Ising model on the Shastry–Sutherland lattice, with J₁, J₂, J₄, J₆ and J₇

The infinite Shastry–Sutherland lattice has sites (1,−2), (−2,−1), (2,1), (−1,2), repeated with periods (6,0) and (0,6), with metric R² = x² + y². Each site has a spin σ = ±1, and H = Σ J σᵢσⱼ, counting each pair once, with couplings labelled by symmetry class.

class | R² | example | pairs per site
1 | 8 | (4,−1) to (2,1) | 1/2
2 | 10 | (2,1) to (−1,2) | 2
4 | 32 | (1,−2) to (5,2) | 1/2
6 | 36 | (−4,1) to (2,1) | 2
7 | 58 | (−5,−2) to (2,1) | 2

Bound the ground-state energy per site, E₀, for (J₁, J₂, J₄, J₆, J₇) = (6, 5, 1, 1, −1), (5, 3, −1, −1, −2), (5, −5, 2, 1, 1), (−6, 6, 2, 2, −1), (3, −1, −1, −1, 1), (5, 1, −1, 1, −1), (−6, −2, 4, 1, 1) and (3, 2, −2, 1, 1).

With spatial averages C = ⟨σᵢσⱼ⟩, the energy per site is E = (1/2)J₁C₁ + 2J₂C₂ + (1/2)J₄C₄ + 2J₆C₆ + 2J₇C₇. An inequality that holds in every state of a small cluster can be averaged over all the cluster's symmetry images. That makes it a linear constraint on these moments in any configuration, periodic or not. Below, a, b, c, … are the values on a cluster's sites, in order, and brackets give the classes of their pairs. Each step adds a constraint that the last optimum violates, and minimizes E again. The steps were picked from a wider search, with the final certificate known.

For (6, 5, 1, 1, −1), E = 3C₁ + 10C₂ + (1/2)C₄ + 2C₆ − 2C₇. Term by term, E ≥ −35/2 at the moments (C₁, C₂, C₄, C₆, C₇) = (−1, −1, −1, −1, 1).
On the triangle a (2,1), b (−1,2), c (1,4) [bc in class 1; ab, ac in 2], ⟨(a+b+c)²⟩ = 3 + 2C₁ + 4C₂ ≥ 1, as the sum is odd, so L₁ = 1 + C₁ + 2C₂ ≥ 0. It was −2 at the last optimum; now linear programming gives E ≥ −23/2 at (1, −1, −1, −1, 1).
On the triangle a (1,−2), b (2,1), c (1,4) [ab, bc in 2; ac in 6], (a+b+c)² ≥ 1 gives L₂ = 1 + 2C₂ + C₆ ≥ 0. It was −2; now E ≥ −15/2 at (−1, 0, −1, −1, 1).
On (1,−2), (8,1), (1,4) [ac in 6; ab, bc in 7], (a−b+c)² ≥ 1 gives L₃ = 1 + C₆ − 2C₇ ≥ 0. It was −2, but (1, −1, −1, 1, 1) still reaches −15/2.
On (1,−2), (2,1), (5,2) [ab, bc in 2; ac in 4], (a+b+c)² ≥ 1 gives L₄ = 1 + 2C₂ + C₄ ≥ 0. It was −2; now E ≥ −13/2 at (1, −1, 1, 1, 1).
On (1,−2), (2,1), (−2,5) [ab in 2; bc in 4; ac in 7], (a+b−c)² ≥ 1 gives L₅ = 1 + C₂ − C₄ − C₇ ≥ 0. It was −2; now E ≥ −6 at (0, −1/2, 0, 0, 1/2).
The certificate is E + 6 = 3L₁ + (9/8)L₂ + (7/8)L₃ + (3/4)L₄ + (1/4)L₅, in which no term is negative. From above, a search of periodic cells suggests σ = −1 only where y ≡ 1, 5, 8, 10 mod 12 (8-site cell). Per cell 2 of 4, 12 of 16, 2 of 4, 8 of 16 and 4 of 16 pairs are antiparallel, which matches the optimum, so E₀ = −6.
Relative to the ordering energy (a uniformly random configuration’s energy minus this one’s), 6, the gap went 192%, 92%, 25%, 25%, 8.3%, 0, and dropping one constraint reopens it to 50% (L₁), 25% (L₂), 25% (L₃), 25% (L₄) or 8.3% (L₅). For general couplings the multipliers are J₁/2 on L₁, (2J₂ + 12J₆ + 6J₇ − J₁ − J₄)/8 on L₂, (J₁ − 2J₂ + J₄ + 4J₆ − 6J₇)/8 on L₃, (2J₂ + J₄ − J₁ − 4J₆ − 2J₇)/4 on L₄ and (2J₂ − J₁ − J₄ − 4J₆ − 2J₇)/4 on L₅. Varying J₆ alone, the proof holds for 1/4 ≤ J₆ ≤ 5/4. Above 5/4 the structure is beaten by σ = −1 only where 3x + y ≡ 1, 11 mod 12 (8-site cell), with moments (−1, 0, −1, −1, 0).

For (5, 3, −1, −1, −2), E = (5/2)C₁ + 6C₂ − (1/2)C₄ − 2C₆ − 4C₇. With L₁ to L₅, E ≥ −26/3 at (−1/3, −1/3, −1/3, 1, 1).
On (1,−2), (2,1), (8,1) [ab in 2; bc in 6; ac in 7], (a+b−c)² ≥ 1 gives L₆ = 1 + C₂ − C₆ − C₇ ≥ 0. It was −4/3; now E ≥ −6 at (−1, 0, 1/3, 1/3, 2/3).
The certificate is E + 6 = (3/2)L₁ + (1/2)L₃ + (1/2)L₅ + (5/2)L₆ + (1 + C₁). Take σ = −1 only where y ≡ 1, 2, 5, 8, 13, 16 mod 18 (12-site cell). Per cell 6 of 6, 12 of 24, 2 of 6, 8 of 24 and 4 of 24 pairs are antiparallel, which matches the optimum, so E₀ = −6.
Relative to the ordering energy, 6, the gap went 44%, 0, and dropping one constraint reopens it to 25% (L₁), 8.3% (L₃), 5.6% (L₅) or 44% (L₆). As C₇ = 2/3 + (1/6)L₁ − (1/3)L₃ − (1/3)L₆ − (1/6)(1 + C₁), any configuration within ε of E₀ has 2/3 − (2/3)ε ≤ C₇ ≤ 2/3 + (1/9)ε.

For (5, −5, 2, 1, 1), E = (5/2)C₁ − 10C₂ + C₄ + 2C₆ + 2C₇. With L₁ to L₆, E ≥ −35/2 at (−1, 1, −1, −1, −1).
On the sites of L₁, (b+c−a)² ≥ 1 gives L₇ = 1 + C₁ − 2C₂ ≥ 0. It was −2; now E ≥ −25/2 at (1, 1, −1, −1, −1).
On the sites of L₂, (a−b+c)² ≥ 1 gives L₈ = 1 − 2C₂ + C₆ ≥ 0. It was −2; now E ≥ −17/2 at (1, 1, −1, 1, −1).
On the sites of L₄, (a−b+c)² ≥ 1 gives L₉ = 1 − 2C₂ + C₄ ≥ 0. It was −2; now E ≥ −15/2 at (−1, 0, −1, −1, −1).
On the sites of L₃, (a+b+c)² ≥ 1 gives L₁₀ = 1 + C₆ + 2C₇ ≥ 0. It was −2; now E ≥ −13/2 at (1, 1, 1, 1, −1).
On the sites of L₅, (a−b+c)² ≥ 1 gives L₁₁ = 1 − C₂ − C₄ + C₇ ≥ 0. It was −2; now E ≥ −6 at (0, 1/2, 0, 0, −1/2).
The certificate is E + 6 = (5/2)L₇ + (9/8)L₈ + (5/4)L₉ + (7/8)L₁₀ + (1/4)L₁₁. Take σ = −1 only where y ≡ 1, 2, 4, 5 mod 12 (8-site cell). Per cell 2 of 4, 4 of 16, 2 of 4, 8 of 16 and 12 of 16 pairs are antiparallel, which matches the optimum, so E₀ = −6.
Relative to the ordering energy, 6, the gap went 192%, 108%, 42%, 25%, 8.3%, 0, and dropping one constraint reopens it to 42% (L₇), 25% (L₈), 42% (L₉), 25% (L₁₀) or 8.3% (L₁₁). The simpler choice of σ = +1 everywhere has moments (1, 1, 1, 1, 1), so the certificate's nonzero term is L₁₀ = 4, and it lies (7/8)·4 = 7/2 above the lower bound.

For (−6, 6, 2, 2, −1), E = −3C₁ + 12C₂ + C₄ + 4C₆ − 2C₇. With L₁ to L₁₁, E ≥ −10 at (1, −1/2, 0, 0, 1/2).
The certificate is E + 10 = (7/2)L₂ + (1/2)L₃ + 2L₄ + L₅ + 3(1 − C₁). Take σ = −1 only where x − y ≡ 1, 5, 7, 11, 15, 21 mod 24 (16-site cell). Per cell 0 of 8, 24 of 32, 4 of 8, 16 of 32 and 8 of 32 pairs are antiparallel, which matches the optimum, so E₀ = −10.
Relative to the ordering energy, 10, dropping one constraint reopens the gap to 47% (L₂), 6.7% (L₃) or 10% (L₄). Dropping just L₅ costs nothing. For general couplings the multipliers are (2J₂ − J₄ + 12J₆ + 6J₇)/8 on L₂, (J₄ + 4J₆ − 2J₂ − 6J₇)/8 on L₃, (2J₂ + J₄ − 4J₆ − 2J₇)/4 on L₄, (2J₂ − J₄ − 4J₆ − 2J₇)/4 on L₅ and −J₁/2 on (1 − C₁). Varying J₄ alone, the proof holds for −2 ≤ J₄ ≤ 6. Below −2 the structure is beaten by σ = −1 only where x ≡ 0 mod 2 (4-site cell), with moments (1, −1, 1, 1, −1).

For (3, −1, −1, −1, 1), E = (3/2)C₁ − 2C₂ − (1/2)C₄ − 2C₆ + 2C₇. With L₁ to L₁₁, E ≥ −11/2 at (−1, 0, 0, 1, −1).
On the sites of L₆, (a−b+c)² ≥ 1 gives L₁₂ = 1 − C₂ − C₆ + C₇ ≥ 0. It was −1; now E ≥ −4 at (−1, 0, 1, 1, 0).
On a (−2,−1), b (2,−5), c (2,1), d (−4,1) [da in 1; ab in 4; bc, cd in 6], one of a = b, b = c, c = d, d ≠ a must fail. Their failure rates obey (1 − C₄)/2 + 2(1 − C₆)/2 + (1 + C₁)/2 ≥ 1, or L₁₃ = 2 + C₁ − C₄ − 2C₆ ≥ 0. It was −2; now E ≥ −11/3 at (−1, 0, 1/3, 1/3, −2/3).
The certificate is E + 11/3 = (1/3)L₇ + (1/3)L₁₀ + (4/3)L₁₂ + (1/2)L₁₃ + (2/3)(1 + C₁). Take σ = −1 only where y ≡ 1, 2, 5 mod 9 (12-site cell). Per cell 6 of 6, 12 of 24, 2 of 6, 8 of 24 and 20 of 24 pairs are antiparallel, which matches the optimum, so E₀ = −11/3.
Relative to the ordering energy, 11/3, the gap went 50%, 9.1%, 0, and dropping one constraint reopens it to 36% (L₁₂) or 9.1% (L₁₃). Dropping just L₇ or L₁₀ costs nothing. As C₄ = 1/3 − (2/3)L₇ − (2/3)L₁₀ + (4/3)L₁₂ − L₁₃ + (5/3)(1 + C₁), any configuration within ε of E₀ has 1/3 − 2ε ≤ C₄ ≤ 1/3 + (5/2)ε.

For (5, 1, −1, 1, −1), E = (5/2)C₁ + 2C₂ − (1/2)C₄ + 2C₆ − 2C₇. With L₁ to L₁₃, E ≥ −5 at (−1, 0, 1, −1, 0).
On the sites of L₁₃, one of a = b, b ≠ c, c ≠ d, d ≠ a must fail. Their failure rates obey (1 − C₄)/2 + 2(1 + C₆)/2 + (1 + C₁)/2 ≥ 1, or L₁₄ = 2 + C₁ − C₄ + 2C₆ ≥ 0. It was −2; now E ≥ −4 at (−1, 0, 3/5, −1/5, 2/5).
The certificate is E + 4 = L₁ + L₃ + (1/2)L₁₄ + (1 + C₁). Take σ = −1 only where 3x + y ≡ 1, 11 mod 12 (8-site cell). Per cell 4 of 4, 8 of 16, 4 of 4, 16 of 16 and 8 of 16 pairs are antiparallel, and the moments are (−1, 0, −1, −1, 0), so E₀ = −4.
Relative to the ordering energy, 4, the gap went 25%, 0, and dropping one constraint reopens it to 17% (L₁), 50% (L₃) or 25% (L₁₄). The simpler choice of σ = −1 only where x ≡ 2 mod 3 (4-site cell) has moments (−1, 0, −1, 1, 0), so the certificate's nonzero terms are L₃ = 2 and L₁₄ = 4, and it lies 2 + (1/2)·4 = 4 above the lower bound.

For (−6, −2, 4, 1, 1), E = −3C₁ − 4C₂ + 2C₄ + 2C₆ + 2C₇. With L₁ to L₁₄, E ≥ −7 at (1, 0, −1, −1, 0).
On a (−2,−1), b (−4,1), c (2,1), d (2,−5) [ab in 1; da in 4; bc, cd in 6], one of a = b, b ≠ c, c ≠ d, d ≠ a must fail. Their failure rates obey (1 − C₁)/2 + 2(1 + C₆)/2 + (1 + C₄)/2 ≥ 1, or L₁₅ = 2 − C₁ + C₄ + 2C₆ ≥ 0. It was −2; now E ≥ −19/3 at (1, 1/3, −1/3, −1/3, −1/3).
On (1,−2), (−1,2), (1,4) [bc in 1; ab in a further class 3, with R² = 20; ac in 6], (a−b+c)² ≥ 1 gives 1 − C₁ + C₆ − C₃ ≥ 0. On a (1,−2), b (−2,−1), c (2,1), d (−1,2), e (5,2) [ab, ac, bd, cd, ce in 2; ad, bc in 3; ae in 4; de in 6; be in 7], ⟨(a−b−c+d+e)²⟩ = 5 − 10C₂ + 2C₄ + 2C₆ − 2C₇ + 4C₃ ≥ 1, so 2 − 5C₂ + C₄ + C₆ − C₇ + 2C₃ ≥ 0. Adding these two with weights 2 and 1 cancels C₃ and leaves L₁₆ = 4 − 2C₁ − 5C₂ + C₄ + 3C₆ − C₇ ≥ 0. It was −2/3; now E ≥ −81/13 at (1, 3/13, −7/13, −3/13, −5/13).
On (1,−2), (5,2), (−2,5) [ab in 4; ac, bc in 7], (a+b+c)² ≥ 1 gives L₁₇ = 1 + C₄ + 2C₇ ≥ 0. It was −4/13; now E ≥ −6 at (1, 1/2, 0, 0, −1/2).
The certificate is E + 6 = (3/4)L₉ + (1/2)L₁₀ + (1/2)L₁₆ + (3/4)L₁₇ + 2(1 − C₁). Take σ = −1 only where x − y ≡ 1, 3, 5, 7, 9, 11 mod 24 (16-site cell). Per cell 0 of 8, 8 of 32, 4 of 8, 16 of 32 and 24 of 32 pairs are antiparallel, which matches the optimum, so E₀ = −6.
Relative to the ordering energy, 6, the gap went 17%, 5.6%, 3.8%, 0, and dropping one constraint reopens it to 5.6% (L₁₆) or 3.8% (L₁₇). Dropping just L₉ or L₁₀ costs nothing. For general couplings the multipliers are (10J₇ − 18J₂ − 5J₄ − 20J₆)/8 on L₉, (6J₇ − 6J₂ − 3J₄ − 4J₆)/4 on L₁₀, (2J₂ + J₄ + 4J₆ − 2J₇)/4 on L₁₆, (14J₂ + 7J₄ + 12J₆ − 6J₇)/8 on L₁₇ and (2J₇ − J₁ − 2J₂ − J₄ − 4J₆)/2 on (1 − C₁). Varying J₄ alone, the proof holds for 22/7 ≤ J₄ ≤ 14/3.

For (3, 2, −2, 1, 1), E = (3/2)C₁ + 4C₂ − C₄ + 2C₆ + 2C₇. With L₁ to L₁₇, E ≥ −25/6 at (−1/3, −1/3, 1, −1/3, −1/3).
On a (1,−2), b (−2,−1), c (4,−1), d (−1,2), e (5,2), f (1,4), g (−2,5), add these lines, whose means follow the arrows:
  2df → 2C₁
  2(bd + dg + fg) + ce − (ab + ac) → 5C₂
  −2ae → −2C₄
  2(af + bg + de) + bc → 7C₆
  3be + 2eg → 5C₇
  bf − cf → 0, in a further class 5, with R² = 34
Over 2⁷ states the least sum is −7, so L₁₈ = 7 + 2C₁ + 5C₂ − 2C₄ + 7C₆ + 5C₇ ≥ 0. It was −4/3; now E ≥ −4 at (0, −1/2, 1, 0, −1/2).
The certificate is E + 4 = (5/4)L₁ + (7/16)L₂ + (11/16)L₁₀ + (1/8)L₁₈ + (3/4)(1 − C₄). Take σ = −1 only where x − y ≡ 1, 3 mod 8 (16-site cell). Per cell 4 of 8, 24 of 32, 0 of 8, 16 of 32 and 24 of 32 pairs are antiparallel, which matches the optimum, so E₀ = −4.
Relative to the ordering energy, 4, the gap went 4.2%, 0, and dropping one constraint reopens it to 29% (L₁), 1.1% (L₂), 4.2% (L₁₀) or 4.2% (L₁₈). The simpler choice of σ = −1 only where x ≡ 0 mod 2 (4-site cell) has moments (1, −1, 1, 1, −1), so the certificate's nonzero term is L₁₈ = 4, and it lies (1/8)·4 = 1/2 above the lower bound.

The searches whose results were kept took 0.5 s.